Frustrating spins 1/2 and 1 on a tetrahedron with a bridging site beside each edge

Sites 1, 2, 3, 4 have spin s = 1/2; sites 5…10 have spin s = 1. H = Σ J Sᵢ·Sⱼ over 18 bonds:
J = 1 on 1–5, 1–6, 1–7, 2–5, 2–8, 2–9, 3–6, 3–8, 3–10, 4–7, 4–9, 4–10
J = x on 1–2, 1–3, 1–4, 2–3, 2–4, 3–4
As x rises from 0, bound the first point x* at which the ground state's total spin changes.

Bounds are rounded outwards (lower ones down, upper ones up), and the intercepts and slopes of the states' lines are rounded up. Percentages come from the printed bounds.

Write H = A + xB. For x ≤ 0, Lieb–Mattis applies to the sublattices {1,2,3,4} and {5…10}, of spins 4×1/2 = 2 and 6×1 = 6, so S = 4. Let E be the lowest energy with S = 4, and F that of the other 8 sectors. Certified diagonalization (0.3 s) gives, at x = 0:
S | multiplets | energy ≥ | slope ⟨B⟩ ≤
0 | 178 | −5.603 | 0.058
1 | 450 | −5.868 | 0.376
2 | 530 | −6.443 | 0.783
3 | 435 | −7.099 | 0.993
4 | 267 | −7.840 | 1.138
5 | 123 | −5.031 | 1.237
6 | 41 | −1.702 | 1.404
7 | 9 | 1.999 | 1.501
The one sector left out has energy ≥ 5.999.

Split B into solvable pieces, with S(…) summing spins:
  0.5 S(1,2,3,4)² ≥ 0
Subtract the squares' s(s+1) terms, 2×0.75 = 1.5. So B ≥ −1.5. By Weyl, F ≥ −7.099 − 1.5x while E's state at x = 0 gives E ≤ −7.839 + 1.138x, so x* ≥ 0.74/2.638 ≥ 0.280.

E and F are concave, so they lie above their chords and below their states' lines ⟨A⟩ + x⟨B⟩. The spin holds while one of E's lines is under F's chords, and has changed once one of F's lines is under E's chords. A coarse scan first finds the spin changed at x = 3, so start there.
x = 3: E ≥ −7.01 with line −5.021 − 0.662x, and F ≥ −7.254 (S = 1) with line −4.544 − 0.902x.
  −7.839 + 1.138x minus F's chord is −0.74 at 0 and 2.829 at 3, so x* ≥ 3×0.74/3.569 ≥ 0.62.
  −4.544 − 0.902x minus E's chord is 3.296 at 0 and −0.24 at 3, so x* ≤ 3×3.296/3.536 ≤ 2.80.
x = 2: E ≥ −6.602 with line −6.407 − 0.096x, and F ≥ −6.443 (S = 1) with line −5.029 − 0.706x.
  −7.839 + 1.138x minus F's chord is −0.74 at 0 and 0.88 at 2, so x* ≥ 2×0.74/1.62 ≥ 0.91.
  −4.544 − 0.902x minus E's chord is 0.254 at 2 and −0.24 at 3, so x* ≤ 2 + 1×0.254/0.494 ≤ 2.52.
x = 1.5: E ≥ −6.651 with line −7.099 + 0.3x, and F ≥ −6.294 (S = 3) with line −6.224 − 0.046x.
  [0, 1.5] is safe: at worst, where two of E's lines meet at 0.74/0.838, −6.834 < −6.626.
  [1.5, 2] is safe: at worst, at 2, −6.599 < −6.443.
  −6.407 − 0.096x minus F's chord is −0.156 at 2 and 0.559 at 3, so x* ≥ 2 + 1×0.156/0.715 ≥ 2.21.
x = 2.4: E ≥ −6.696 with line −5.822 − 0.363x, and F ≥ −6.743 (S = 1) with line −4.836 − 0.794x.
  −5.822 − 0.363x minus F's chord is −0.105 at 2 and 0.0498 at 2.4, so x* ≥ 2 + 0.4×0.105/0.1548 ≥ 2.271.
  −4.836 − 0.794x minus E's chord is 0.178 at 2 and −0.0456 at 2.4, so x* ≤ 2 + 0.4×0.178/0.2236 ≤ 2.319.
x = 2.3: E ≥ −6.6624 with line −5.9661 − 0.3026x, and F ≥ −6.6645 (S = 1) with line −4.8847 − 0.7737x.
  −5.9661 − 0.3026x minus F's chord is −0.1283 at 2 and 0.00242 at 2.3, so x* ≥ 2 + 0.3×0.1283/0.13072 ≥ 2.2944.
  −4.8847 − 0.7737x minus E's chord is 0.1699 at 2 and −0.00181 at 2.3, so x* ≤ 2 + 0.3×0.1699/0.17171 ≤ 2.2969.

So 2.2944 ≤ x* ≤ 2.2969. The width is 0.11% of the lower end, and Weyl's bound reached 12% of that end. To first order in x, S = 0 would cross at (−5.603 + 7.84)/(1.138 − 0.058) ≈ 2.07. Classical spins start to cant near 1.00. Further diagonalization finds a ground state with S = 1 at x = 2.31, 3, 5 and 10.